A pentagon in the magnetic field B = 3

The vertices are (0, 0), (3, 0), (4, 1), (1, 3) and (0, 1). Bound the lowest eigenvalue λ₁ of the continuum (−i∇ − A)², with curl A = B and hard walls.

Bounds, including that on |A|, are rounded outwards (lower ones down, upper ones up). Percentages come from the printed bounds.

The flux is 3×7.5/2π = 3.58 quanta. Take A = B(−0.6y + 0.8, 0.4x − 0.6).

corner | A/B | squared
(0, 0) | (0.8, −0.6) | 1
(3, 0) | (0.8, 0.6) | 1
(4, 1) | (0.2, 1) | 1.04
(1, 3) | (−1, −0.2) | 1.04
(0, 1) | (0.2, −0.6) | 0.4

So |A| ≤ 1.02B, and by the triangle inequality no √λₙ moves faster than 1.02 per unit of B. If the bound so carried for level n exceeds Ritz value n − 1, Lehmann–Goerisch restores tight lower bounds below n. Each step thus spends at least one level. At B = 0, where Lehmann–Goerisch starts the chain from Liu's bound on a higher level, 2.8649 ≤ λ₁ ≤ 2.8650. Each row carries one bound to the next field, checks it against the Ritz value below it, and encloses λ₁ there.

at the old B | new B | carried bound | Ritz | λ₁
λ₂₆ ≥ 51.82 | 0.12 | (√51.82 − 0.1224)² ≥ 50.07 | λ₂₅ ≤ 49.71 | 2.866 to 2.867
λ₂₂ ≥ 46.21 | 0.14 | (√46.21 − 0.0204)² ≥ 45.93 | λ₂₁ ≤ 44.97 | 2.867 to 2.868
λ₂₁ ≥ 44.41 | 0.2 | (√44.41 − 0.0612)² ≥ 43.59 | λ₂₀ ≤ 42.39 | 2.869 to 2.870
λ₂₀ ≥ 42.04 | 0.32 | (√42.04 − 0.1224)² ≥ 40.46 | λ₁₉ ≤ 39.28 | 2.876 to 2.877
λ₁₉ ≥ 38.92 | 0.4 | (√38.92 − 0.0816)² ≥ 37.90 | λ₁₈ ≤ 37.25 | 2.882 to 2.883
λ₁₈ ≥ 36.97 | 0.44 | (√36.97 − 0.0408)² ≥ 36.47 | λ₁₇ ≤ 36.09 | 2.886 to 2.887
λ₁₇ ≥ 35.97 | 0.48 | (√35.97 − 0.0408)² ≥ 35.48 | λ₁₆ ≤ 34.88 | 2.890 to 2.891
λ₁₆ ≥ 34.66 | 0.6 | (√34.66 − 0.1224)² ≥ 33.23 | λ₁₅ ≤ 33.08 | 2.904 to 2.905
λ₁₅ ≥ 32.75 | 0.78 | (√32.75 − 0.1836)² ≥ 30.68 | λ₁₄ ≤ 30.29 | 2.931 to 2.932
λ₁₄ ≥ 30.10 | 0.88 | (√30.10 − 0.102)² ≥ 28.99 | λ₁₃ ≤ 28.71 | 2.949 to 2.950
λ₁₃ ≥ 28.52 | 1.1 | (√28.52 − 0.2244)² ≥ 26.17 | λ₁₂ ≤ 26.04 | 2.997 to 2.998
λ₁₂ ≥ 25.84 | 1.16 | (√25.84 − 0.0612)² ≥ 25.22 | λ₁₁ ≤ 25.06 | 3.011 to 3.012
λ₁₁ ≥ 24.98 | 1.42 | (√24.98 − 0.2652)² ≥ 22.39 | λ₁₀ ≤ 22.18 | 3.084 to 3.085
λ₁₀ ≥ 22.09 | 1.5 | (√22.09 − 0.0816)² ≥ 21.32 | λ₉ ≤ 21.09 | 3.109 to 3.110
λ₉ ≥ 21.02 | 1.74 | (√21.02 − 0.2448)² ≥ 18.83 | λ₈ ≤ 18.61 | 3.192 to 3.193
λ₈ ≥ 18.56 | 2 | (√18.56 − 0.2652)² ≥ 16.34 | λ₇ ≤ 16.28 | 3.294 to 3.295
λ₇ ≥ 16.22 | 2.14 | (√16.22 − 0.1428)² ≥ 15.09 | λ₆ ≤ 14.96 | 3.355 to 3.356
λ₆ ≥ 14.91 | 2.52 | (√14.91 − 0.3876)² ≥ 12.06 | λ₅ ≤ 11.99 | 3.538 to 3.539
λ₅ ≥ 11.96 | 2.68 | (√11.96 − 0.1632)² ≥ 10.85 | λ₄ ≤ 10.74 | 3.623 to 3.624
λ₄ ≥ 10.70 | 3 | (√10.70 − 0.3264)² ≥ 8.671 | λ₃ ≤ 7.769 | 3.80533 to 3.80538

After 20 steps with 561 quintic functions (3.4 s), 3.80533 ≤ λ₁ ≤ 3.80538, a width of 0.0053% of the magnetic shift, which is about 3.80538 − 2.8649 = 0.94048. Also 5.465 ≤ λ₂ ≤ 5.466 and 7.766 ≤ λ₃ ≤ 7.769. The Landau bound λ₁ ≥ B reaches 79% of λ₁, and the diamagnetic bound, which is the field-free 2.8649, reaches 75%. Uncertified, the field-free state has the position covariance C ≈ [0.311, −0.025; −0.025, 0.191], so its shift B² det C/tr C ≈ 1.05 in the best linear gauge is 1.12 times the true one.